Is the CCSD density matrix that of any state? Thiirane (C₂H₄S) with C–H at 2.2 Å, (10e, 10o)

The model geometry is C2v, with these bond lengths in Å: C1–C2 1.48; each C–S 1.81; C1–H1, C1–H2, C2–H3, C2–H4 1.09. Angle: H1–C1–C2 118°. Dihedral: S–C1–C2–H3 −107°. From there C1–H1, C1–H2, C2–H3 and C2–H4 are set to 2.2 Å, the pieces moving rigidly. H is the Coulomb Hamiltonian of 10 electrons in the 10 natural orbitals of a ¹A₁ CASSCF/cc-pVDZ solution, with 11 inner orbitals (6 a₁, 2 b₁, 3 b₂) kept full. This finite model is defined by its integrals in double precision, and its lower bounds say nothing about the continuum.

Orbitals (C2v labels; main atomic weights):
1 (a₁): mixed; C 2p 61%, C 2s 34%
2 (a₁): σ(C–C, C–H); C 2p 46%, H 1s 31%
3 (b₂): σ(C–H); H 1s 32%, C 2p 31%, C 2s 30%
4 (b₁): σ(C–H); H 1s 56%, C 2p 37%
5 (a₂): σ(C–H); H 1s 78%, C 2p 21%
6 (a₁): σ*(C–H); H 1s 68%, C 2p 19%
7 (b₂): σ*(C–H); H 1s 68%, C 2s 15%
8 (b₁): σ*(C–H); C 2p 45%, H 1s 44%
9 (a₂): σ*(C–H); C 2p 77%, H 1s 22%
10 (b₂): σ*(C1–C2); C 2p 76%, C 2s 17%

The determinant Φ with occupations |2222200000⟩ lies at −474.8168 hartree. E is H's lowest singlet eigenvalue, in millihartree (mEh) from there, and −E will be called the correlation energy. Which positivity conditions do the CCSD moments break, and does that take the CCSD energy below E?

Energy bounds are rounded outwards (lower ones down, upper ones up), and the Hartree–Fock, MP2, CCSD and CCSD(T) energies towards E. The bounds' gaps, and the percentages that follow, come from the printed numbers.

⟨H⟩ is linear in the one- and two-electron density matrices (the moments), so its minimum under conditions that every state obeys is a lower bound, here certified in interval arithmetic. The minimizing moments are called the optimum. With annihilators a, occupations n = a†a and their total N, ⟨B†B⟩ ≥ 0 for any linear combination B of monomials aa (D), a†a† (Q) or a†a (G). For aaa (T1) or a†aa (T2), the three-electron terms cancel in ⟨B†B + BB†⟩ ≥ 0. The moments are spin-invariant, and obey the sum rules ⟨X(N − 10)⟩ = ⟨XS_z⟩ = 0 for X = 1 or a†a.

Full CI (4,936 ¹A₁ functions) gives a state Ψ with the leading weights |2222200000⟩ 0.479, |2221111000⟩ 0.081, |2212110100⟩ 0.033, |2222020000⟩ 0.032, |2122101100⟩ 0.027, |2222002000⟩ 0.027. Ψ proves E ≤ −321.05 and is numerically exact, so a lower bound's gap to that is its own slack. MP2, CCSD (iterated from the CISD amplitudes) and CCSD(T) are floating-point values for the same H, on the restricted Hartree–Fock solution that Φ relaxes to. Its HOMO–LUMO gap is 0.29 hartree. In mEh from Φ, it lies at −1.19, MP2 at −180.69, CCSD at −306.61 and CCSD(T) at −318.23.

The CCSD moments are symmetrized matrix elements between its left (Λ) and right states. They obey the sum rules and give its energy, but since the two states differ, squares need not be positive. Like the optima, they are uncertified. In this selection, n with no arrow counts both spins, and S is an orbital's spin.
rounded mean of | Ψ | CCSD | DQG+T1+T2 | DQG
n₁ | 1.974 | 1.977 | 1.971 | 1.952
n₂ | 1.795 | 1.847 | 1.789 | 1.781
n₃ | 1.781 | 1.809 | 1.775 | 1.756
n₄ | 1.626 | 1.594 | 1.627 | 1.647
n₅ | 1.516 | 1.507 | 1.506 | 1.468
n₆ | 0.446 | 0.477 | 0.452 | 0.473
n₇ | 0.429 | 0.432 | 0.433 | 0.424
n₈ | 0.267 | 0.209 | 0.279 | 0.326
n₉ | 0.139 | 0.126 | 0.139 | 0.130
n₁₀ | 0.026 | 0.022 | 0.028 | 0.044
a†₆↑a†₆↓a₅↓a₅↑ | −0.171 | −0.231 | −0.171 | −0.194
a†₇↑a†₇↓a₅↓a₅↑ | −0.155 | −0.135 | −0.154 | −0.187
a†₇↑a†₇↓a₄↓a₄↑ | −0.133 | −0.194 | −0.127 | −0.094
S₆·S₇ | −0.082 | −0.123 | −0.081 | −0.057
S₄·S₅ | −0.079 | −0.121 | −0.079 | −0.082

An eigenvalue is the least value of a condition's mean square over B with coefficients of norm 1. For the CCSD moments:
condition | eigenvalue | its operator B
D | −0.010 | 0.77 a₆↓a₆↑ − 0.58 a₇↓a₇↑ − 0.20 a₈↓a₈↑ + 0.15 a₅↓a₅↑ + …
Q | −0.010 | 0.82 a†₄↑a†₄↓ − 0.52 a†₅↑a†₅↓ + 0.15 a†₇↑a†₇↓ + …
G | −0.0090 | 0.58 a†₄↑a₆↑ + 0.58 a†₄↓a₆↓ − 0.38 a†₅↑a₇↑ − 0.38 a†₅↓a₇↓ + 0.12 a†₇↑a₅↑ + …
T1 | −0.0052 | 0.75 a₆↓a₆↑a₂↑ − 0.31 a₇↓a₇↑a₂↑ + 0.20 a₅↓a₅↑a₂↑ − 0.20 a₇↓a₆↑a₃↑ + 0.18 a₈↓a₆↑a₄↑ + …
T2 | −0.060 | 0.36 n₆↓a₅↑ + 0.33 n₆↑a₅↑ − 0.33 a†₅↓a₆↓a₆↑ + 0.27 n₇↑a₅↑ + 0.26 n₇↓a₅↑ + …

CCSD violates D, for example on orbitals 5 [σ(C–H)] and 6, 7 [σ*(C–H)]. Take B₁ = a₅↓a₅↑, B₂ = a₆↓a₆↑ and B₃ = a₇↓a₇↑.
rounded mean of | Ψ | CCSD
B₁†B₁ = n₅↑n₅↓ | 0.638 | 0.609
B₂†B₂ = n₆↑n₆↓ | 0.107 | 0.095
B₃†B₃ = n₇↑n₇↓ | 0.101 | 0.076
B₁†B₂ = a†₅↑a†₅↓a₆↓a₆↑ | −0.171 | −0.231
B₁†B₃ = a†₅↑a†₅↓a₇↓a₇↑ | −0.155 | −0.135
B₂†B₃ = a†₆↑a†₆↓a₇↓a₇↑ | 0.055 | 0.082
For B = B₁ + 4B₂ − 2B₃, the last column gives ⟨B†B⟩ = 0.609 + 16×0.095 + 4×0.076 − 8×0.231 + 4×0.135 − 16×0.082 = −0.187, against 1.126 in Ψ.

CCSD violates Q, for example on orbitals 4, 5 [σ(C–H)] and 7 [σ*(C–H)]. Take B₁ = a†₇↑a†₇↓, B₂ = a†₅↑a†₅↓ and B₃ = a†₄↑a†₄↓.
rounded mean of | Ψ | CCSD
B₁†B₁ = (1−n₇↑)(1−n₇↓) = 1 − n₇↑ − n₇↓ + n₇↑n₇↓ | 0.671 | 0.644
B₂†B₂ = (1−n₅↑)(1−n₅↓) = 1 − n₅↑ − n₅↓ + n₅↑n₅↓ | 0.121 | 0.102
B₃†B₃ = (1−n₄↑)(1−n₄↓) = 1 − n₄↑ − n₄↓ + n₄↑n₄↓ | 0.079 | 0.066
B₁†B₂ = a₇↓a₇↑a†₅↑a†₅↓ = a†₅↑a†₅↓a₇↓a₇↑ | −0.155 | −0.135
B₁†B₃ = a₇↓a₇↑a†₄↑a†₄↓ = a†₄↑a†₄↓a₇↓a₇↑ | −0.133 | −0.194
B₂†B₃ = a₅↓a₅↑a†₄↑a†₄↓ = a†₄↑a†₄↓a₅↓a₅↑ | 0.051 | 0.079
For B = B₁ − 2B₂ + 4B₃, the last column gives ⟨B†B⟩ = 0.644 + 4×0.102 + 16×0.066 + 4×0.135 − 8×0.194 − 16×0.079 = −0.168, against 1.159 in Ψ.

CCSD violates G, for example on orbitals 4, 5 [σ(C–H)] and 6, 7 [σ*(C–H)]. Take B₁ = a†₇↓a₅↓, B₂ = a†₅↑a₇↑ and B₃ = a†₄↑a₆↑.
rounded mean of | Ψ | CCSD
B₁†B₁ = n₅↓(1−n₇↓) = n₅↓ − n₅↓n₇↓ | 0.6559 | 0.6194
B₂†B₂ = (1−n₅↑)n₇↑ = n₇↑ − n₅↑n₇↑ | 0.1126 | 0.0818
B₃†B₃ = (1−n₄↑)n₆↑ = n₆↑ − n₄↑n₆↑ | 0.0906 | 0.0719
B₁†B₂ = a†₅↓a₇↓a†₅↑a₇↑ = a†₅↑a†₅↓a₇↓a₇↑ | −0.1554 | −0.1354
B₁†B₃ = a†₅↓a₇↓a†₄↑a₆↑ = a†₄↑a†₅↓a₇↓a₆↑ | −0.1495 | −0.1823
B₂†B₃ = a†₇↑a₅↑a†₄↑a₆↑ = −a†₄↑a†₇↑a₆↑a₅↑ | 0.0539 | 0.0747
For B = B₁ − 3B₂ + 5B₃, the last column gives ⟨B†B⟩ = 0.6194 + 9×0.0818 + 25×0.0719 + 6×0.1354 − 10×0.1823 − 30×0.0747 = −0.0985, against 1.7547 in Ψ.

CCSD violates T1, for example on orbitals 1 [mixed], 4 [σ(C–H)], 6, 7 [σ*(C–H)] and 10 [σ*(C1–C2)]. Take B₁ = a₄↓a₄↑a₁↑, B₂ = a₆↓a₆↑a₁↑, B₃ = a₇↓a₇↑a₁↑ and B₄ = a₁₀↑a₇↓a₁↑ (braces are anticommutators).
rounded mean of | Ψ | CCSD
{B₁†, B₁} = n₁↑n₄↑n₄↓ + (1−n₁↑)(1−n₄↑)(1−n₄↓) = 1 − n₁↑ − n₄↑ − n₄↓ + n₁↑n₄↑ + n₁↑n₄↓ + n₄↑n₄↓ | 0.69834 | 0.65038
{B₂†, B₂} = n₁↑n₆↑n₆↓ + (1−n₁↑)(1−n₆↑)(1−n₆↓) | 0.11387 | 0.10580
{B₃†, B₃} = n₁↑n₇↑n₇↓ + (1−n₁↑)(1−n₇↑)(1−n₇↓) | 0.10602 | 0.08495
{B₄†, B₄} = n₁↑n₇↓n₁₀↑ + (1−n₁↑)(1−n₇↓)(1−n₁₀↑) | 0.00384 | 0.00298
{B₁†, B₂} = [n₁↑ + (1−n₁↑)]a†₄↑a†₄↓a₆↓a₆↑ = a†₄↑a†₄↓a₆↓a₆↑ | −0.12057 | −0.11772
{B₁†, B₃} = [n₁↑ + (1−n₁↑)]a†₄↑a†₄↓a₇↓a₇↑ = a†₄↑a†₄↓a₇↓a₇↑ | −0.13331 | −0.19361
{B₁†, B₄} = [n₁↑ + (1−n₁↑)]a†₄↑a†₄↓a₁₀↑a₇↓ = a†₄↑a†₄↓a₁₀↑a₇↓ | 0.00091 | 0.00118
{B₂†, B₃} = [n₁↑ + (1−n₁↑)]a†₆↑a†₆↓a₇↓a₇↑ = a†₆↑a†₆↓a₇↓a₇↑ | 0.05491 | 0.08188
{B₂†, B₄} = [n₁↑ + (1−n₁↑)]a†₆↑a†₆↓a₁₀↑a₇↓ = a†₆↑a†₆↓a₁₀↑a₇↓ | 0.00113 | 0.00040
{B₃†, B₄} = −[n₁↑n₇↓ − (1−n₁↑)(1−n₇↓)]a†₇↑a₁₀↑ = (1 − n₁↑ − n₇↓)a†₇↑a₁₀↑ | 0.00326 | 0.00274
For B = B₁ − 3B₂ + 5B₃ − 4B₄, the last column gives ⟨B†B + BB†⟩ = 0.65038 + 9×0.10580 + 25×0.08495 + 16×0.00298 + 6×0.11772 − 10×0.19361 − 8×0.00118 − 30×0.08188 + 24×0.00040 − 40×0.00274 = −0.02161, against 2.06757 in Ψ.

The lower bounds L are:
conditions | L | gap over −E | seconds
DQ | −2935.24 | 814% | 0.4
DQG | −357.45 | 11% | 0.5
DQG+T1 | −338.24 | 5.4% | 1.3
DQG+T1+T2 | −324.19 | 0.98% | 12
Each comes with an identity ⟨H⟩ − L = a sum of squares, which holds for any moments that obey the sum rules. Split by condition, the certificates found give, in mEh:
certificate | moments | D | Q | G | T1 | T2 | rounding | ⟨H⟩ − L
DQ | Ψ | 1298.59 | 1315.58 | – | – | – | 0.02 | 2614.19
DQ | CCSD | 1311.09 | 1317.53 | – | – | – | 0.01 | 2628.63
DQG | Ψ | 6.05 | 5.85 | 24.49 | – | – | 0.01 | 36.40
DQG | CCSD | 6.09 | 6.74 | 38.00 | – | – | 0.01 | 50.84
DQG+T1 | Ψ | 1.36 | 0.53 | 6.27 | 9.01 | – | 0.02 | 17.19
DQG+T1 | CCSD | 1.59 | 0.50 | 14.01 | 15.52 | – | 0.01 | 31.63
DQG+T1+T2 | Ψ | 0.07 | 0.30 | 0.57 | 0.26 | 1.94 | 0.00 | 3.14
DQG+T1+T2 | CCSD | 0.25 | 1.31 | 3.44 | 0.83 | 11.75 | 0.00 | 17.58

CCSD is at least 14.44 mEh above E (about 4.5% of −E), although no state has its moments. CCSD(T) is at least 2.82 mEh above E (about 0.88% of −E). MP2 is at least 140.36 mEh above E (about 44% of −E).